Diffusion coefficient of a generalized exclusion process with up to 2 particles a site

Each site of an infinite chain holds 0 to 2 particles. Strings of adjacent sites change at these rates:
10 ⇌ 01: 1 both ways
11 ⇌ 02: 2 both ways
20 ⇌ 11: 2 both ways
21 ⇌ 12: 4 both ways
In equilibrium the sites are independent, and 0, 1, 2 have probabilities 1/3, 1/3, 1/3. Particles are conserved, so there is no gap: if nothing else is conserved, hydrodynamics predicts that a wave of small wave number k relaxes at the rate Dk². Bound the Green–Kubo coefficient D.

Bounds are rounded outwards (lower ones down, upper ones up). Percentages come from the printed bounds, and the one after “at least” is rounded down.

The density is 1, and the particle number's variance per site is χ = 2/3. By the Varadhan–Spohn formula, Dχ is the infimum of ΣPc(d + δG)². The sum is over the forward moves, of probability P, rate c and particle displacement d, and δG is the change in any weighted count G of local patterns. G = 0 gives Dχ ≤ (1/9) + (1/9)(2) + (1/9)(2) + (1/9)(4) = 1, so D ≤ 3/2.

Upper bounds. Let N count a pattern, with * for any site. Scaling one count optimally removes b²/A, where b = ΣPc·d·δG and A = ΣPc·δG². For G = N(12) − N(21), the flux Pc splits by (d, δG) as (1, −1): 16/81, (1, 0): 4/9, (1, 1): 8/27, (1, 2): 5/81. The distinct gains from a pattern of up to 3 sites that contains no 0, alone or less its mirror image:
G | b | A | D ≤
N(12) | 1/9 | 37/81 | 1.460
N(112) | 1/27 | 247/729 | 1.494
N(122) | 1/27 | 151/729 | 1.491
N(12) − N(21) | 2/9 | 20/27 | 1.400
N(112) − N(211) | 2/27 | 88/243 | 1.478
N(122) − N(221) | 2/27 | 64/243 | 1.469
Together, N(12) − N(21) and N(122) − N(221) have A = [[180,36], [36,64]]/243 and b = (2/9, 2/27). The weights −A⁻¹b = (−39/142, −9/71) remove b·A⁻¹b, and give D ≤ 1.395.

Lower bounds. Take other reversible rates a, of either sign, on the same moves, such that forward minus backward rates in a window equal h(window less its last site) − h(window less its first). Then ΣPa·δG = 0 for every G, and Cauchy–Schwarz gives Dχ ≥ (ΣPad)²/Σ(Pa²/c).
With each rule padded to 2 sites, take a = 1 for 10→01, 5 for 11→02, 5 for 20→11, 4 for 21→12. Then h = [1] + 5[2], where brackets test a pattern. So Dχ ≥ (5/3)²/(10/3), and D ≥ 5/4.
With each rule padded to 4 sites, take a = 4 for 0100→0010, 5 for 0101→0011, 3 for 0102→0012, 5 for 1100→1010, 6 for 1101→1011, 4 for 1102→1012, 3 for 2100→2010, 4 for 2101→2011, 2 for 2102→2012, 11 for 0110→0020, 13 for 0111→0021, 15 for 0112→0022, 10 for 1110→1020, 12 for 1111→1021, 14 for 1112→1022, 7 for 2110→2020, 9 for 2111→2021, 11 for 2112→2022, 11 for 0200→0110, 10 for 0201→0111, 7 for 0202→0112, 13 for 1200→1110, 12 for 1201→1111, 9 for 1202→1112, 15 for 2200→2110, 14 for 2201→2111, 11 for 2202→2112, 10 for 0210→0120, 16 for 0211→0121, 12 for 0212→0122, 16 for 1210→1120, 22 for 1211→1121, 18 for 1212→1122, 12 for 2210→2120, 18 for 2211→2121, 14 for 2212→2122. Then h = 4[*1*] + [*11] − [*12] + 11[*2*] + 2[*21] + 4[*22] − [1*1] + [1*2] + [11*] − 3[111] − 8[112] + 2[12*] + 5[121] − 3[122] + [2*1] + 4[2*2] − [21*] − 8[211] − 5[212] + 4[22*] − 3[221] − 8[222]. So Dχ ≥ (14/3)²/(1919/81), and D ≥ 1.378.

Optimizing over all patterns, or all such rates, within a window:
sites | independent choices of a | D ≥ | D ≤ | seconds
2 | 2 | 1.250 | 1.4000 | <0.01
3 | 2 | 1.250 | 1.3939 | 0.01
4 | 8 | 1.379 | 1.3931 | 0.08
5 | 16 | 1.382 | 1.3930 | 0.9
6 | 54 | 1.3913 | – | 0.5

So 1.3913 ≤ D ≤ 1.3930, a width of 0.12% of the upper bound. The uncorrelated estimate G = 0 is too high by at least 7.6%. With the same rates at other densities (a on 5 sites, G on 4):
density | bound from G = 0 | D ≥ | D ≤
11/91 | 1.026 | 1.012 | 1.013
5/13 | 1.137 | 1.080 | 1.083
21/13 | 2.228 | 2.141 | 2.155
171/91 | 3.060 | 3.036 | 3.040